Ranking five arrangements of CH₂⁶⁺ at R = 1.5 bohr

Two electrons (three for doublets and quartets) move in the continuum around fixed charges Z = 6, 1 and 1. In atomic units Ĥ is the sum of h = −∇²/2 − ΣZ/r for each electron and the Coulomb energies among the electrons and among the centres. With R = 1.5, the shapes are:
(a) H(1), C and H(2) lie on a line in that order, with spacing R (D∞h)
(b) C, H(1) and H(2) lie on a line in that order, with spacing R (C∞v)
(c) H(1) and H(2) are each a distance R from C, at an angle of 90° (C2v, in the yz plane)
(d) H(1) and H(2) are each a distance R from C, at an angle of 120° (C2v, in the yz plane)
(e) C, H(1) and H(2) form an equilateral triangle of side R (C2v, in the yz plane)
How are their lowest singlets, triplets, doublets and quartets ordered?

Bounds are rounded outwards (lower ones down, upper ones up). Widths come from the printed bounds.

Each shape's own Coulomb energy, and certified bounds on its lowest one-electron levels, are:

shape | centres' energy | lower bounds on the levels of h
(a) | 2·6/1.5 + 1/3 ≈ 8.333 | 1σg −19.336, 1σu −6.037, 2σg −5.864
(b) | 1/1.5 + 6/1.5 + 6/3 ≈ 6.667 | 1σ −19.007, 2σ −5.904, 1π −5.458
(c) | 2·6/1.5 + 1/2.121 ≈ 8.471 | 1a₁ −19.339, 2a₁ −6.195, 1b₂ −5.923
(d) | 2·6/1.5 + 1/2.598 ≈ 8.385 | 1a₁ −19.338, 2a₁ −6.058, 1b₂ −5.984
(e) | 1/1.5 + 2·6/1.5 ≈ 8.667 | 1a₁ −19.336, 2a₁ −6.343, 1b₂ −5.852

The electrons' repulsion is positive, so filling those levels gives a lower bound, called bare. Bazley's bound restores part of the repulsion, by the Cauchy–Schwarz inequality 1/r₁₂ ≥ (Q r₁₂ Q)⁻¹ on a set Q of orbital pairs. Correlated Gaussians give the upper bound. If that lies below Bazley's bound ρ on the next level of the same symmetry (or a later one, if several are treated together), their residual, weighted by the inverse kinetic energy, gives a third lower bound (Temple and Lehmann). The lowest singlet has no node and so is totally symmetric, while for other spins the lower bounds are taken over every symmetry and Gaussians are tried in the likeliest. The leading configurations' weights are uncertified. Energies below include the centres' own, unrounded. Each enclosure's width is divided by the difference between the table's highest and lowest upper bounds, and braces group overlapping enclosures.

singlet | lowest found | bare | Bazley | best enclosure | width
(a) | ¹Σg⁺ (1σg)² 99% | −30.339 | −26.979 | [−26.7397995, −26.7397671] | 0.0024%
(b) | ¹Σ⁺ (1σ)² 99% | −31.348 | −27.991 | [−27.7410894, −27.7410427] | 0.0035%
(c) | ¹A₁ (1a₁)² 99% | −30.207 | −26.848 | [−26.603379, −26.603348] | 0.0023%
(d) | ¹A₁ (1a₁)² 99% | −30.292 | −26.932 | [−26.6890349, −26.6889971] | 0.0028%
(e) | ¹A₁ (1a₁)² 99% | −30.006 | −26.655 | [−26.40903186, −26.40902241] | 0.00071%

So (b) < (a) < (d) < (c) < (e), with (b) the lowest of these by at least 1.0012432. Of 10 comparisons with the upper bounds, the bare bounds settle 0, Bazley's 6 and the best 10. Without the centres' energy the order is (e) < (c) < (d) < (a) < (b).

triplet | lowest found | bare | Bazley | best enclosure | width
(a) | ³Σu⁺ 1σg 1σu 97% | −17.040 | −15.813 | [−15.800588, −15.800262] | 0.025%
(b) | ³Σ⁺ 1σ 2σ 95% | −18.245 | −17.138 | [−17.12391, −17.12270] | 0.091%
(c) | ³A₁ 1a₁ 2a₁ 96% | −17.063 | −15.932 | [−15.919983, −15.919161] | 0.062%
(d) | ³A₁ 1a₁ 2a₁ 94% | −17.012 | −15.885 | [−15.87461, −15.87337] | 0.094%
(e) | ³A₁ 1a₁ 2a₁ 97% | −17.013 | −15.897 | [−15.888095, −15.887526] | 0.043%

So (b) < (c) < (e) < (d) < (a), with (b) the lowest of these by at least 1.202717. Of 10 comparisons with the upper bounds, the bare bounds settle 4, Bazley's 10 and the best 10. Without the centres' energy the order is (e) < (c) < (d) < (a) < (b).

doublet | lowest found | bare | Bazley | best enclosure | width
(a) | ²Σg⁺ | −36.376 | −30.732 | [−30.686, −30.47268] | 20%
(b) | ²Σ⁺ | −37.252 | −31.790 | [−31.5604, −31.5216] | 3.7%
(d) | ²A₁ | −36.350 | −30.807 | [−30.724, −30.543] | 17%

No doublet was sought for (c) or (e). For the others (b) < {(d), (a)}, with (b) the lowest of these by at least 0.7976. Of 3 comparisons with the upper bounds, the bare bounds settle 0, Bazley's 2 and the best 2. Without the centres' energy the order is {(d), (a)} < (b).

quartet | lowest found | bare | Bazley | best enclosure | width
(a) | ⁴Σu⁺ | −22.904 | −19.970 | [−19.95453, −19.94897] | 0.87%
(b) | ⁴Σ⁺ | −23.703 | −20.600 | [−20.600, −20.5722] | 4.3%
(d) | ⁴B₂ | −22.996 | −19.956 | [−19.956, −19.930] | 4.0%

No quartet was sought for (c) or (e). For the others (b) < {(d), (a)}, with (b) the lowest of these by at least 0.6162. Of 3 comparisons with the upper bounds, the bare bounds settle 0, Bazley's 2 and the best 2. Without the centres' energy the order is (d) < (a) < (b).